Completing the square for LiH₃⁵⁺ as a kite

Nuclei 1,2 (charge 1) are at height z = 0, 0.25 from the z axis, at azimuths 0° and 180°; nucleus 3 (charge 1) is at (0,0,0.9); nucleus 4 (charge 3) is at (0,0,−0.6). They are held fixed. An electron in ℝ³, at distances r₁, …, r₄ from them, has H = −½Δ − 1/r₁ − 1/r₂ − 1/r₃ − 3/r₄ in atomic units. We bound its ground energy E from below by an inequality that holds point by point.

Bounds are rounded outwards (lower ones down, upper ones up). Gaps, and the percentages of them closed, come from the printed numbers.

For any real vector field F, ‖∇ψ + Fψ‖² ≥ 0 shows that E is at least the infimum of W = V + ½div F − ½|F|², V being H's potential. With unit vectors uᵢ pointing away from the nuclei, div uᵢ = 2/rᵢ. So F = u₁ + u₂ + u₃ + 3u₄ cancels V exactly, but reaches |F| = 6 far away and proves only E ≥ −18.

The point group C₂v makes the sites within {1,2} equivalent. The distances are
site | to 1 | to 2 | to 3 | to 4
1 | 0 | 0.5 | 0.934 | 0.65
3 | 0.934 | 0.934 | 0 | 1.5
4 | 0.65 | 0.65 | 1.5 | 0

Keep those cusps but let F = Σ fᵢuᵢ weaken with tᵢ = rᵢ/(rᵢ + 0.6). Then V + ½div F = Σ [(fᵢ − Zᵢ)/rᵢ + ½uᵢ·∇fᵢ], Zᵢ being the charges. Tuning the coefficients, and then searching among round ones nearby, gives
f₁ = 1 − 6t₁ − 4t₁² + 2t₁t₂ + 2t₁t₃ + 4.5t₁t₄,
f₃ = 1 + 4t₃ + t₃² − 0.5t₃(t₁+t₂) − 4.5t₃t₄,
f₄ = 3 + 3t₄ − t₄² + 0.5t₄(t₁+t₂) − 1.5t₄t₃,
and the others by symmetry. Far away every t is 1, so Σ fᵢ = 2×(−0.5) + 0.5 + 4.5 = 4 and W = −8. At some nearer points, in floating point, with W from the two rounded columns before it:
point | all tᵢ | all fᵢ | V + ½div F | ½F² | W
centroid | 0.30 0.30 0.58 0.53 | 0.07 0.07 2.10 4.01 | −6.732 | 1.907 | −8.639
midway 1–2 | 0.29 0.29 0.60 0.50 | 0.08 0.08 2.23 3.95 | −7.200 | 1.468 | −8.668
midway 1–4 | 0.35 0.44 0.67 0.35 | −0.26 −0.85 2.80 3.72 | −6.188 | 1.689 | −7.877
midway 1–3 | 0.44 0.49 0.44 0.64 | −0.32 −0.66 1.48 4.39 | −4.205 | 2.402 | −6.607
midway 3–4 | 0.33 0.33 0.56 0.56 | 0.005 0.005 1.96 4.08 | −6.120 | 2.250 | −8.370
At a nucleus W stays finite, but can depend on the direction of approach: −7.46 ± 1.10 at 1, −7.32 ± 1.23 at 3 and −7.80 ± 0.44 at 4. The lowest value that a search finds is −8.753, at the distances 0.31, 0.31, 0.93, 0.62 from the nuclei. Points prove nothing between them, so interval arithmetic covers space, up to symmetry, with about 100000 boxes, and proves W ≥ −8.76 in all of them and beyond. Hence E ≥ −8.76.

W is concave in the coefficients, so tuning them is a convex problem. The proved floors below come from unrounded coefficients, tuned with a penalty on their size and a margin far away to spare boxes; the last column is the optimum without those, on sample points and uncertified. If ten million boxes give no proof, the penalty is raised, and the table counts only the last try. Gaps are measured from the top of −8.423 ≤ E ≤ −8.408, which 15 Sturmian shells give in 1.9 s.
terms in fᵢ | coefficients | E ≥ | gap/(−E) | boxes | time | optimum
tᵢ | 3 | −11.8 | 40% | 6000 | 1.0 s | −11.7
up to tᵢ² | 6 | −9.86 | 17% | 40000 | 0.9 s | −9.83
up to tᵢ⁴ | 12 | −9.51 | 13% | 100000 | 1.1 s | −9.46
up to tᵢ², tᵢtⱼ | 13 | −8.61 | 2.4% | 700000 | 3.5 s | −8.58
up to tᵢ³, tᵢtⱼ | 16 | −8.501 | 1.1% | 1000000 | 6.2 s | −8.498
up to tᵢ⁴, tᵢtⱼ, tᵢ²tⱼ, tᵢtⱼ² | 33 | −8.437 | 0.34% | 9000000 | 35 s | −8.433

From the optimum −9.83, two more powers of tᵢ close 26% of the gap, and the products tᵢtⱼ instead close 88%. Leaving out one product and its symmetric partners lowers the optimum −8.58 to −8.77 for t₁t₄ (0.65 apart), −8.73 for t₃t₄ (1.5 apart), −8.63 for t₁t₂ (0.5 apart) and −8.62 for t₁t₃ (0.934 apart).